Width of the second band of the optical superlattice −10 cos 6x + 10 cos 10x

An atom on the infinite line has H = −d²/dx² + V with V = −10 cos 6x + 10 cos 10x, of period π, in recoil units. Bound the width of band 2, counting the lowest as 1.

Bounds are rounded outwards (lower ones down, upper ones up). Percentages, and bounds on the width for this V, come from the printed numbers.

V is even, so by Floquet theory gap n lies between the levels aₙ and bₙ that grow out of cos nx and sin nx. Band 2 runs from max(a₁, b₁) to min(a₂, b₂), and bounding all four as below shows that these are a₁ and b₂. Subdividing the period proves V ≥ v = −18.6, against −20 from the amplitudes alone.

a₁ is the lowest level among cos x, cos 3x, cos 5x, …, where
V cos x = −5 cos 5x − 5 cos 7x + 5 cos 9x + 5 cos 11x
V cos 3x = −5 cos 3x + 5 cos 7x − 5 cos 9x + 5 cos 13x
V cos 5x = −5 cos x + 5 cos 5x − 5 cos 11x + 5 cos 15x
V cos 7x = −5 cos x + 5 cos 3x − 5 cos 13x + 5 cos 17x
V cos 9x = 5 cos x − 5 cos 3x − 5 cos 15x + 5 cos 19x
Twice the mean of f(H − E)g, for f and g up to cos 9x, is the matrix

  [1 − E, 0, −5, −5, 5]
  [0, 4 − E, 0, 5, −5]
  [−5, 0, 30 − E, 0, 0]
  [−5, 5, 0, 49 − E, 0]
  [5, −5, 0, 0, 81 − E]

At E = −0.78 its pivots in Gaussian elimination (exact in sign) are 1.78, 4.78, 16.7, 18.7 and −0.831. As one is negative, min–max gives a₁ < −0.78. On the omitted waves H − E ≥ q² + v − E, where q ≥ 11 is the wave number. So the Schur complement is at least the matrix minus Σ uuᵀ/(q² + v − E), with u each wave's column of couplings. For the lower bound take E = −0.97:

omitted | u | denominator
cos 11x | (5, 0, −5, 0, 0) | 121 − 18.6 + 0.97 = 103.37
cos 13x | (0, 5, 0, −5, 0) | 169 − 18.6 + 0.97 = 151.37
cos 15x | (0, 0, 5, 0, −5) | 225 − 18.6 + 0.97 = 207.37
cos 17x | (0, 0, 0, 5, 0) | 289 − 18.6 + 0.97 = 271.37
cos 19x | (0, 0, 0, 0, 5) | 361 − 18.6 + 0.97 = 343.37

The entries that change are
(1, 1): 1.97 − 25/103.37 ≈ 1.728150
(1, 3): −5 + 25/103.37 ≈ −4.758150
(2, 2): 4.97 − 25/151.37 ≈ 4.804842
(2, 4): 5 + 25/151.37 ≈ 5.165158
(3, 3): 30.97 − 25/103.37 − 25/207.37 ≈ 30.607593
(3, 5): 0 + 25/207.37 ≈ 0.120557
(4, 4): 49.97 − 25/151.37 − 25/271.37 ≈ 49.712717
(5, 5): 81.97 − 25/207.37 − 25/343.37 ≈ 81.776635

The pivots become 1.73, 4.80, 17.5, 18.9 and 0.941. As none is negative, a₁ ≥ −0.97.

b₂ is the lowest level among sin 2x, sin 4x, sin 6x, …, where
V sin 2x = 5 sin 4x − 10 sin 8x + 5 sin 12x
V sin 4x = 5 sin 2x − 5 sin 6x − 5 sin 10x + 5 sin 14x
V sin 6x = −5 sin 4x − 5 sin 12x + 5 sin 16x
V sin 8x = −10 sin 2x − 5 sin 14x + 5 sin 18x
V sin 10x = −5 sin 4x − 5 sin 16x + 5 sin 20x
Up to sin 10x the matrix is

  [4 − E, 5, 0, −10, 0]
  [5, 16 − E, −5, 0, −5]
  [0, −5, 36 − E, 0, 0]
  [−10, 0, 0, 64 − E, 0]
  [0, −5, 0, 0, 100 − E]

At E = 0.68 its pivots are 3.32, 7.79, 32.1, 1.17 and −0.555. As one is negative, b₂ < 0.68. For the lower bound take E = 0.45:

omitted | u | denominator
sin 12x | (5, 0, −5, 0, 0) | 144 − 18.6 − 0.45 = 124.95
sin 14x | (0, 5, 0, −5, 0) | 196 − 18.6 − 0.45 = 176.95
sin 16x | (0, 0, 5, 0, −5) | 256 − 18.6 − 0.45 = 236.95
sin 18x | (0, 0, 0, 5, 0) | 324 − 18.6 − 0.45 = 304.95
sin 20x | (0, 0, 0, 0, 5) | 400 − 18.6 − 0.45 = 380.95

The entries that change are
(1, 1): 3.55 − 25/124.95 ≈ 3.34992
(1, 3): 0 + 25/124.95 ≈ 0.20008
(2, 2): 15.55 − 25/176.95 ≈ 15.40872
(2, 4): 0 + 25/176.95 ≈ 0.14128
(3, 3): 35.55 − 25/124.95 − 25/236.95 ≈ 35.24441
(3, 5): 0 + 25/236.95 ≈ 0.10551
(4, 4): 63.55 − 25/176.95 − 25/304.95 ≈ 63.32674
(5, 5): 99.55 − 25/236.95 − 25/380.95 ≈ 99.37887

The pivots become 3.35, 7.95, 31.7, 1.33 and 12.0. As none is negative, b₂ ≥ 0.45.

So 1.23 ≤ b₂ − a₁ ≤ 1.65. With other numbers of waves in each sector:

waves | a₁ | b₂ | uncertainty/width | time
1 | [−10, 2] | [−5.9, 4.1] | 1549% | 2 ms
2 | [−3.2, 1.1] | [−0.2, 2.2] | 472% | 2 ms
3 | [−1.5, 0.2] | [−0.1, 2.2] | 282% | 2 ms
4 | [−1.09, −0.39] | [0.44, 0.71] | 68% | 2 ms
5 | [−0.97, −0.78] | [0.45, 0.68] | 30% | 2 ms
6 | [−0.943, −0.917] | [0.477, 0.513] | 4.4% | 2 ms
7 | [−0.9403, −0.9317] | [0.4806, 0.4837] | 0.82% | 2 ms
8 | [−0.9398, −0.9371] | [0.4806, 0.4836] | 0.40% | 2 ms
9 | [−0.93965, −0.93912] | [0.48082, 0.48096] | 0.047% | 2 ms
10 | [−0.939627, −0.939569] | [0.480829, 0.480906] | 0.0095% | 3 ms
11 | [−0.9396241, −0.9396152] | [0.480831, 0.480843] | 0.0015% | 2 ms
12 | [−0.9396239, −0.9396220] | [0.48083222, 0.48083258] | 0.00016% | 3 ms

The width therefore lies in [1.42045422, 1.42045648], about 47% of the free value 4 − 1. Against b₂ ≈ 0.4808, the upper bound from five waves, 0.6799, is 0.1991 too high and the lower one, 0.4536, is 0.0272 too low. Using the smallest denominator throughout would leave it 0.0432 too low. Aronszajn's projection of V − v on the same waves leaves it 0.0177 too low.

A band's Wannier function is centred on x = 0 if its two edges have the same parity, and on π/2 otherwise (Kohn, Zak). Certified with up to 24 waves, and rounded outwards:

band | bottom | top | centre
1 | a₀ ≥ −1.96 | b₁ ≤ −1.34 | π/2
2 | a₁ ≥ −0.94 | b₂ ≤ 0.49 | π/2
3 | a₂ ≥ 1.95 | a₃ ≤ 3.14 | 0
4 | b₃ ≥ 12.88 | b₄ ≤ 16.09 | 0

Changing one amplitude:

amplitude of cos 10x | width of band 2
−10 | [1.38, 1.39]
0 | [2.29, 2.30]
5 | [1.83, 1.84]
10 | [1.42, 1.43]
20 | [0.801, 0.802]
30 | [0.429, 0.430]